A stack of three layers of electrons and holes

Fermions with the Coulomb interaction fill parallel planes, each with density 1/(πr_s²) and a neutralizing background in that plane, with no tunnelling. In Hartree units, we bound the ground-state energy per particle, ε, for d = 0.4, 1.5 and 3.

Layer | Height z | Charge | r_s | Flavours | Principal masses
1 | 0 | −1 | 1.5 | 4 | 1
2 | d | −1 | 1 | 4 | 1, 9
3 | 2d | 1 | 0.8 | 2 | 2, 4

Bounds on ε are rounded outwards (lower ones down, upper ones up). Gaps and the trial's gain come from the printed numbers.

A layer with ν flavours has kinetic energy at least t = 1/(ν m r_s²), and its Fermi sea has the exchange energy −8/(3π√ν r_s), with m the masses' geometric mean and exchange reduced by the ellipse. From above, each layer is independently a sea, a polarized sea or a crystal (a polarized determinant of Gaussians on a triangular lattice). Let x be its share of the particles.

Layer | Share x | t | Exchange | Best state | Kinetic | Potential
1 | 64/433 | 0.11111 | −0.283 | sea | 0.1111 | −0.2829
2 | 144/433 | 0.08333 | −0.394 | polarized | 0.3333 | −0.7889
3 | 225/433 | 0.27621 | −0.745 | polarized | 0.5524 | −1.0531
So Σxt = 0.1877 and ε ≤ −0.437.

From below (Onsager, Lieb–Narnhofer), smear each charge of layer i, and its background, over a ball of radius Rᵢ, and let zᵢⱼ be the layers' distances. By Newton's theorem that can only lower repulsion, and leaves attraction alone if Rᵢ + Rⱼ ≤ zᵢⱼ. The smeared energy is positive, once the self-energies 3x/(5R) are added. A sheet's potential is −2πn|z|, so unsmearing the backgrounds costs xᵢ⟨|zᵢⱼ + h − h′| − zᵢⱼ⟩/r_s,j² for each ordered pair of layers, h and h′ being heights in their balls. Within a layer that's 18xR/(35r_s²). For hollow shells 3/5 and 18/35 become 1/2 and 2/3.

d = 0.4 | 1 | 2 | 3
R | 0.581 | 0.181 | 0.219
R/r_s | 0.39 | 0.18 | 0.27
self-energy | 0.1526 | 1.1024 | 1.4236
own background | 0.0196 | 0.0310 | 0.0914
Opposite charges about touch for 1–3 (0.581 + 0.219 ≤ 0.8) and 2–3 (0.181 + 0.219 ≤ 0.4). The overlap 1–2 (0.581 + 0.181 > 0.4) costs 0.0037. So ε ≥ 0.1877 − 2.6786 − 0.1420 − 0.0037, which certifies −2.637.

d = 1.5 | 1 | 2 | 3
R | 1.47 | 0.77 | 0.73
R/r_s | 0.98 | 0.77 | 0.91
self-energy | 0.0603 | 0.2591 | 0.4271
own background | 0.0497 | 0.1317 | 0.3048
Opposite charges about touch for 2–3 (0.77 + 0.73 ≤ 1.5). The overlap 1–2 (1.47 + 0.77 > 1.5) costs 0.0015. So ε ≥ 0.1877 − 0.7465 − 0.4862 − 0.0015, which certifies −1.047.

d = 3 | 1 | 2 | 3
R | 1.62 | 1.08 | 0.86
R/r_s | 1.1 | 1.1 | 1.1
self-energy | 0.0547 | 0.1848 | 0.3625
own background | 0.0547 | 0.1847 | 0.3591
No two layers' balls overlap. So ε ≥ 0.1877 − 0.6020 − 0.5985, which certifies −1.013.

ε ≥ | d = 0.4 | d = 1.5 | d = 3
equal shells | −2.474 (R = 0.2) | −1.085 (R = 0.75) | −1.083 (R = 0.79)
unequal shells | −2.240 | −1.065 | −1.061
unequal balls | −2.637 | −1.047 | −1.013
best gap/0.625, the trial's gain over Σxt | 288% | 98% | 92%